Masses 1, 2, 10 and 10 with charges 1, 1, 2 and 3 in a 3D trap, at coupling 0.2

In the 3D continuum (ħ = 1), with no exchange symmetry imposed,
H = p₁²/2 + p₂²/4 + p₃²/20 + p₄²/20 + r₁²/2 + r₂²/2 + r₃² + 3r₄²/2 + 0.2/r₁₂ + 0.4/r₁₃ + 0.6/r₁₄ + 0.4/r₂₃ + 0.6/r₂₄ + 1.2/r₃₄.
Bound the lowest energy E.

Final and intermediate bounds are rounded outwards (lower ones down, upper ones up), with their coefficients rounded in the safe direction. Gaps come from the printed bounds.

1. No repulsion. Dropping the positive repulsion leaves independent oscillators, so E ≥ (3/2)(1 + √2/2 + √5/5 + √30/10) ≥ 4.053.

2. Tangents. By convexity in r², g/r ≥ 3g/(2d) − gr²/(2d³):
d = 2: 0.2/r₁₂ ≥ 0.15 − 0.025r₁₂²/2
d = 1.6: 0.4/r₁₃ ≥ 0.375 − 0.098r₁₃²/2
d = 1.5: 0.6/r₁₄ ≥ 0.6 − 0.178r₁₄²/2
d = 1.4: 0.4/r₂₃ ≥ 0.4285 − 0.146r₂₃²/2
d = 1.4: 0.6/r₂₄ ≥ 0.6428 − 0.219r₂₄²/2
d = 1.1: 1.2/r₃₄ ≥ 1.6363 − 0.902r₃₄²/2
The potential is then at least 3.8326 + Σ Kᵢⱼrᵢ·rⱼ/2, with K = [0.699, 0.025, 0.098, 0.178; 0.025, 0.61, 0.146, 0.219; 0.098, 0.146, 0.854, 0.902; 0.178, 0.219, 0.902, 1.701].

3. A sum of squares. For symmetric B and the mass matrix M, Σ ‖(∇ⱼ + (Br)ⱼ)ψ‖²/(2mⱼ) ≥ 0 says that the kinetic energy plus r·BM⁻¹Br/2 is at least (3/2)Σ Bᵢᵢ/mᵢ. B = [0.82, 0.02, 0.07, 0.14; 0.02, 1.08, 0.15, 0.21; 0.07, 0.15, 2.51, 1.39; 0.14, 0.21, 1.39, 3.81] leaves
K − BM⁻¹B = [0.02395, −0.00619, 0.00207, −0.00197; −0.00619, 0.01974, −0.00324, 0.00194; 0.00207, −0.00324, 0.01463, −0.00203; −0.00197, 0.00194, −0.00203, 0.01453],
which is diagonally dominant, hence nonnegative. Dropping it, E ≥ 3.8326 + (3/2)(0.82 + 1.08/2 + 2.51/10 + 3.81/10) ≥ 6.820.

4. A Gaussian trial state. In exp(−r·Cr/20), ⟨pᵢ²⟩ = 0.15Cᵢᵢ, and each Cartesian component has the covariance 5C⁻¹. A component of rᵢⱼ has the variance σ² = 5(C⁻¹ᵢᵢ + C⁻¹ⱼⱼ − 2C⁻¹ᵢⱼ), and ⟨1/rᵢⱼ⟩ = √(2/π)/σ. Take C = [8, 0, 1, 2; 0, 10, 2, 3; 1, 2, 26, 12; 2, 3, 12, 38], whose leading minors are 8, 80, 2038, 64645, with C⁻¹ = [8198, 148, −143, −398; 148, 6658, −318, −433; −143, −318, 2928, −892; −398, −433, −892, 2038]/64645.
Kinetic energy: 0.075(8 + 10/2 + 26/10 + 38/10) = 1.455
Trap: (15/2)(8198 + 6658 + 2·2928 + 3·2038)/64645 ≤ 3.1124
Repulsion: √(25858/π)·(0.2/√14560 + 0.4/√11412 + 0.6/√11032 + 0.4/√10222 + 0.6/√9562 + 1.2/√6750) ≤ 3.2491
So E ≤ 1.455 + 3.1124 + 3.2491 ≤ 7.817.

Result: 6.820 ≤ E ≤ 7.817. The gap is 26.5% of the trial energy's rise above step 1, 3.764.

Second case. With no exchange symmetry imposed,
H = p₁²/2 + p₂²/4 + p₃²/20 + p₄²/20 + r₁²/2 + r₂²/2 + r₃² + 3r₄²/2 + 0.5/r₁₂ + 1/r₁₃ + 1.5/r₁₄ + 1/r₂₃ + 1.5/r₂₄ + 3/r₃₄.

1. No repulsion. Dropping the positive repulsion leaves independent oscillators, so E ≥ (3/2)(1 + √2/2 + √5/5 + √30/10) ≥ 4.05.

2. Tangents. By convexity in r², g/r ≥ 3g/(2d) − gr²/(2d³):
d = 2: 0.5/r₁₂ ≥ 0.375 − 0.063r₁₂²/2
d = 2: 1/r₁₃ ≥ 0.75 − 0.125r₁₃²/2
d = 1.8: 1.5/r₁₄ ≥ 1.25 − 0.258r₁₄²/2
d = 1.7: 1/r₂₃ ≥ 0.882 − 0.204r₂₃²/2
d = 1.7: 1.5/r₂₄ ≥ 1.323 − 0.306r₂₄²/2
d = 1.5: 3/r₃₄ ≥ 3 − 0.889r₃₄²/2
The potential is then at least 7.58 + Σ Kᵢⱼrᵢ·rⱼ/2, with K = [0.554, 0.063, 0.125, 0.258; 0.063, 0.427, 0.204, 0.306; 0.125, 0.204, 0.782, 0.889; 0.258, 0.306, 0.889, 1.547].

3. A sum of squares. B = [0.73, 0.05, 0.09, 0.22; 0.05, 0.89, 0.22, 0.33; 0.09, 0.22, 2.31, 1.43; 0.22, 0.33, 1.43, 3.51] leaves
K − BM⁻¹B = [0.0142, −0.00499, 0.00155, −0.00094; −0.00499, 0.01272, 0.00359, 0.00086; 0.00155, 0.00359, 0.0116, 0.00064; −0.00094, 0.00086, 0.00064, 0.00765],
which is diagonally dominant, hence nonnegative. Dropping it, E ≥ 7.58 + (3/2)(0.73 + 0.89/2 + 2.31/10 + 3.51/10) ≥ 10.21.

4. A Gaussian trial state. Take C = [7, −1, 2, 3; −1, 9, 3, 4; 2, 3, 21, 15; 3, 4, 15, 32], whose leading minors are 7, 62, 1191, 24256, with C⁻¹ = [3759, 636, −211, −333; 636, 2992, −268, −308; −211, −268, 1767, −775; −333, −308, −775, 1191]/24256.
Kinetic energy: 0.075(7 + 9/2 + 21/10 + 32/10) = 1.26
Trap: (15/2)(3759 + 2992 + 2·1767 + 3·1191)/24256 ≤ 4.285
Repulsion: √(9702.4/π)·(0.5/√5479 + 1/√5948 + 1.5/√5616 + 1/√5295 + 1.5/√4799 + 3/√4508) ≤ 6.659
So E ≤ 1.26 + 4.285 + 6.659 ≤ 12.21.

Result: 10.21 ≤ E ≤ 12.21. The gap is 24.5% of the trial energy's rise above step 1, 8.16.